Flux 0 or π in the Hubbard model on the distorted diamond chain

Spin-½ electrons move on an infinite one-dimensional lattice with sites A, B and C in each cell. Each cell's bonds, with the far end's cell offset in brackets, are of two types:
  α (strong sides): A–B, C–A(1), with t = 1
  β (weak sides): A–C, B–A(1), with t = 0.5
Coordination numbers are 4 for A, and 2 for B and C.

  H = −Σ_bonds t T_ij + Σ_sites U d_i,

with T_ij = Σ_σ (c†_iσ c_jσ + h.c.), n_i = n_i↑ + n_i↓ and d_i = n_i↑ n_i↓. Here U = 2. In a second model t has the opposite sign on C–A(1), in every cell. Which has the lower ground-state energy per site e, at n = 1/6, 1/3, 2/3, 5/6 and 1 electrons per site?

Bounds are rounded outwards (lower ones down, upper ones up). Gaps come from the printed numbers.

Only the product of signs around a ring matters. The mean diagonal element of the k-th power of the matrix −t_ij sums closed walks of k steps. For k = 2 to 6 it is 5/3, 0, 5.5, 0 and 245/12 in the first model, and 5/3, 0, 25/6, 0 and 125/12 in the second, so rings of four sites tell them apart.

Lower bounds come from Anderson's argument. In a symmetry-averaged state equivalent terms have equal means, so one cell of H − μ Σ n_i has the same mean as any cluster operator h with the same total coefficient for each type of term. That mean is at least the lowest level of h over all particle numbers. The equivalent sites are B ~ C. In the second model the symmetries may change signs of c, so within a type a hopping on a reversed bond counts with a minus sign. The coefficients are optimized on the sites A0 B0 C0 A1, and then on A0 B0 C0 A1 B1 C1 A2, there with T_ij and S_i·S_j allowed on further pairs (S_i the spin at i), in 2 s a point. Sites are named by position, so B1 is site B of cell 1. Upper bounds are from matrix-product states of bond dimension up to 56. The gap between the two is given relative to the energy that the upper bound gains over uncorrelated sites, filled at random so as to minimize just the on-site terms. These have energy 0.

For the first model at n = 2/3, with sites numbered from 1 as listed, the coefficients on four sites, at μ = −0.24, round to
  h = −2(T_12 + T_34)/2 − (T_13 + T_24)/2 + 2(d_1 + d_4)/2 + 4(d_2 + d_3)/2 + 0.24(n_1 + n_4)/2 + 0.48(n_2 + n_3)/2.
With 0, 1, 2, … electrons the lowest levels are about 0.00, −1.32, −2.382, −2.381, −2.16, −0.69, 1.18, 4.16, 7.44. The proved minimum gives e ≥ [−2.3823 − 0.24 × 2]/3 = −0.9541. A separate certificate, not shown, has less rounded coefficients, and its own minimum over all particle numbers gives −0.9538.

For the second, the coefficients on four sites, at μ = −0.767, round to
  h = −T_12 + T_34 − 0.5 T_13 − 0.5 T_24 + d_1 + d_4 + 2 d_2 + 2 d_3 + 0.384 n_1 + 0.383 n_4 + 0.767 n_2 + 0.767 n_3.
The levels are about 0.00, −0.56, −1.118, −1.118, −1.06, 1.36, 3.82, 7.21, 10.60. The proved minimum gives e ≥ [−1.1183 − 0.767 × 2]/3 = −0.8841.

The table's other lower bounds, including all those on 7 sites, come from separate certificates that are not shown. Unless stated otherwise, what follows uses the better lower bound in each row.
n | model | lower bound, 4 sites | lower bound, 7 sites | upper bound | gap
1/6 | first | −0.3536 | −0.3473 | −0.3362 | 3.3%
1/6 | second | −0.2636 | −0.2636 | −0.2635 | 0.038%
1/3 | first | −0.6672 | −0.6303 | −0.6009 | 4.9%
1/3 | second | −0.5271 | −0.5271 | −0.5270 | 0.019%
2/3 | first | −0.9538 | −0.8407 | −0.8145 | 3.2%
2/3 | second | −0.8841 | −0.8624 | −0.8603 | 0.24%
5/6 | first | −0.9596 | −0.7891 | −0.7468 | 5.7%
5/6 | second | −1.0014 | −0.8103 | −0.7898 | 2.6%
1 | first | −0.9303 | −0.6823 | −0.6595 | 3.5%
1 | second | −1.0620 | −0.7064 | −0.7021 | 0.61%

The second energy minus the first lies, at
  n = 1/6: between −0.2636 + 0.3362 = 0.0726 and −0.2635 + 0.3473 = 0.0838, so the first model is lower.
  n = 1/3: between −0.5271 + 0.6009 = 0.0738 and −0.5270 + 0.6303 = 0.1033, so the first model is lower.
  n = 2/3: between −0.8624 + 0.8145 = −0.0479 and −0.8603 + 0.8407 = −0.0196, so the second model is lower.
  n = 5/6: between −0.8103 + 0.7468 = −0.0635 and −0.7898 + 0.7891 = −0.0007, so the second model is lower.
  n = 1: between −0.7064 + 0.6595 = −0.0469 and −0.7021 + 0.6823 = −0.0198, so the second model is lower.
The 4-site bounds already decide n = 1/6 and 1/3. By continuity the two energies cross between n = 1/3 and 2/3.